The magnetization curve of the spin-1 XXZ bond-alternating chain

Each cell n ∈ ℤ has spins aₙ and bₙ of length 1 (ħ = 1), and

H = H₀ − h Sᶻ_total, with H₀ = Σₙ [aˣₙbˣₙ + aʸₙbʸₙ + 2 aᶻₙbᶻₙ + 0.25 (bˣₙaˣₙ₊₁ + bʸₙaʸₙ₊₁) + 0.5 bᶻₙaᶻₙ₊₁].

Bound M, the ground state's Sᶻ per cell, for h ≥ 0.

Bounds on energies, M and h are rounded outwards (lower ones down, upper ones up). Widths come from the printed bounds.

Let e(h) be the ground-state energy per cell. At h = 1.5, the translates of

K = 0.4 (aˣ₁bˣ₁ + aʸ₁bʸ₁) + 0.6 (aˣ₂bˣ₂ + aʸ₂bʸ₂) + 0.8 aᶻ₁bᶻ₁ + 1.2 aᶻ₂bᶻ₂ + 0.2 (bˣ₁aˣ₂ + bʸ₁aʸ₂) + 0.05 (bˣ₂aˣ₃ + bʸ₂aʸ₃) + 0.4 bᶻ₁aᶻ₂ + 0.1 bᶻ₂aᶻ₃ − 0.6 aᶻ₁ − 0.9 aᶻ₂ − 0.6 bᶻ₁ − 0.9 bᶻ₂

add up to H. The lowest sectors of K begin at −2.912 for total Sᶻ = −1 (45 states), −2.941 for 0 (51), −2.929 for 1 (45) and −2.826 for 2 (30). So e(1.5) ≥ −2.941.

Below, L ≤ e comes in the same way from clusters of up to seven spins, with optimized weights. These are separate certificates, which are not printed, and L(1.5) = −2.899 improves on the bound from K. A matrix-product state with ⟨H₀⟩ ≤ ε and magnetization m (both rounded safely) gives e ≤ U = ε − hm, rounded up. Reversing all spins shows that M ≥ 0 for h > 0. A ground state at h is a trial state at h′, so (h′ − h)M ≤ U(h) − L(h′), and the best h′ on each side gives the last column. A cluster certificate proves M = 2 for h > 3.751.

h | ε | m | U | L | proved M
0 | −2.8765 | 0 | −2.8765 | −2.892 | within ±0.015
0.3 | −2.8765 | 0 | −2.8765 | −2.892 | 0 to 0.019
0.6 | −2.8765 | 0 | −2.8765 | −2.892 | 0 to 0.025
0.9 | −2.8765 | 0 | −2.8765 | −2.893 | 0 to 0.038
1.2 | −2.8765 | 0 | −2.8765 | −2.894 | 0 to 0.075
1.5 | −2.8752 | 0.0009 | −2.8765 | −2.899 | 0 to 0.22
1.8 | −2.3784 | 0.3015 | −2.9211 | −2.942 | 0.07 to 0.54
2.1 | −1.6935 | 0.6524 | −3.0635 | −3.082 | 0.40 to 0.90
2.4 | −0.9239 | 1 | −3.3239 | −3.3311 | 0.80 to 1.02
2.7 | −0.9239 | 1 | −3.6239 | −3.6284 | 0.976 to 1.047
3 | −0.9239 | 1 | −3.9239 | −3.938 | 0.98 to 1.27
3.3 | 0.228 | 1.3682 | −4.287 | −4.303 | 1.16 to 1.53
3.6 | 1.1677 | 1.64 | −4.7363 | −4.7443 | 1.44 to 1.88
3.9 | 2.5 | 2 | −5.3 | −5.3 | 2

The trial energy −2.8765 exceeds L(1.5) by at most 0.0225, so M ≤ 0.0225/(1.5 − h) below 1.5. For 0 < h ≤ 0.9, this keeps M within 0 to 0.038. The trial state at h = 0 has, averaged over n, ⟨aˣₙbˣₙ + aʸₙbʸₙ⟩ = −0.795, ⟨aᶻₙbᶻₙ⟩ = −0.865, ⟨bˣₙaˣₙ₊₁ + bʸₙaʸₙ₊₁⟩ = −0.125 and ⟨bᶻₙaᶻₙ₊₁⟩ = −0.640.

The trial energy −0.9239 − h exceeds L(2.4) by at most 0.0072 and L(3) by at most 0.0141, so 1 − 0.0072/(h − 2.4) ≤ M ≤ 1 + 0.0141/(3 − h) in between. For 2.55 ≤ h ≤ 2.85, this keeps M within 0.95 to 1.10, where 1 is 1/2 of saturation. The trial state at h = 2.4 has, averaged over n, ⟨aᶻₙ⟩ = 0.500, ⟨bᶻₙ⟩ = 0.500, ⟨aˣₙbˣₙ + aʸₙbʸₙ⟩ = −0.966, ⟨aᶻₙbᶻₙ⟩ = 0.009, ⟨bˣₙaˣₙ₊₁ + bʸₙaʸₙ₊₁⟩ = −0.342 and ⟨bᶻₙaᶻₙ₊₁⟩ = 0.216.

At h = 0.6, the rows 0 and 1.5 give (−2.892 + 2.8765)/0.6 ≤ M ≤ (−2.8765 + 2.899)/0.9. That interval depends on the cluster (a run of sites in the order a₁, b₁, a₂, …) as follows. The row a₁…a₃ beats the −2.941 of K on the same cluster, because K has simple weights in place of the optimal ones.

best of up to three clusters of each length, by the sum of both L | L(0) | L(1.5) | M(0.6) | width, as a part of saturation | time
a₁b₁a₂ | −2.972 | −3.036 | 0 to 0.18 | 9.0% | 0.06 s
a₁…b₂ | −2.942 | −2.942 | 0 to 0.073 | 3.7% | 0.07 s
a₁…a₃ | −2.908 | −2.919 | 0 to 0.048 | 2.4% | 0.3 s
a₁…b₃ | −2.9 | −2.906 | 0 to 0.033 | 1.7% | 0.5 s
first table (up to 7 spins) | −2.892 | −2.899 | 0 to 0.025 | 1.3% | 2 s

The rounded table can't prove an exactly flat plateau, but it limits how wide one can be. A state of magnetization M has ⟨H₀⟩ ≥ L + hM for every row of the first table. To be a ground state it must lie at or below every trial energy, which is possible only between the fields listed here for chosen values of M.

M | ⟨H₀⟩ ≥ | lowest h | highest h
0 | −2.892 | 0 | (−2.3784 + 2.892)/0.3015 ≤ 1.71
1 | −0.9284 | (−0.9284 + 1.6935)/(1 − 0.6524) ≥ 2.20 | (0.228 + 0.9284)/(1.3682 − 1) ≤ 3.15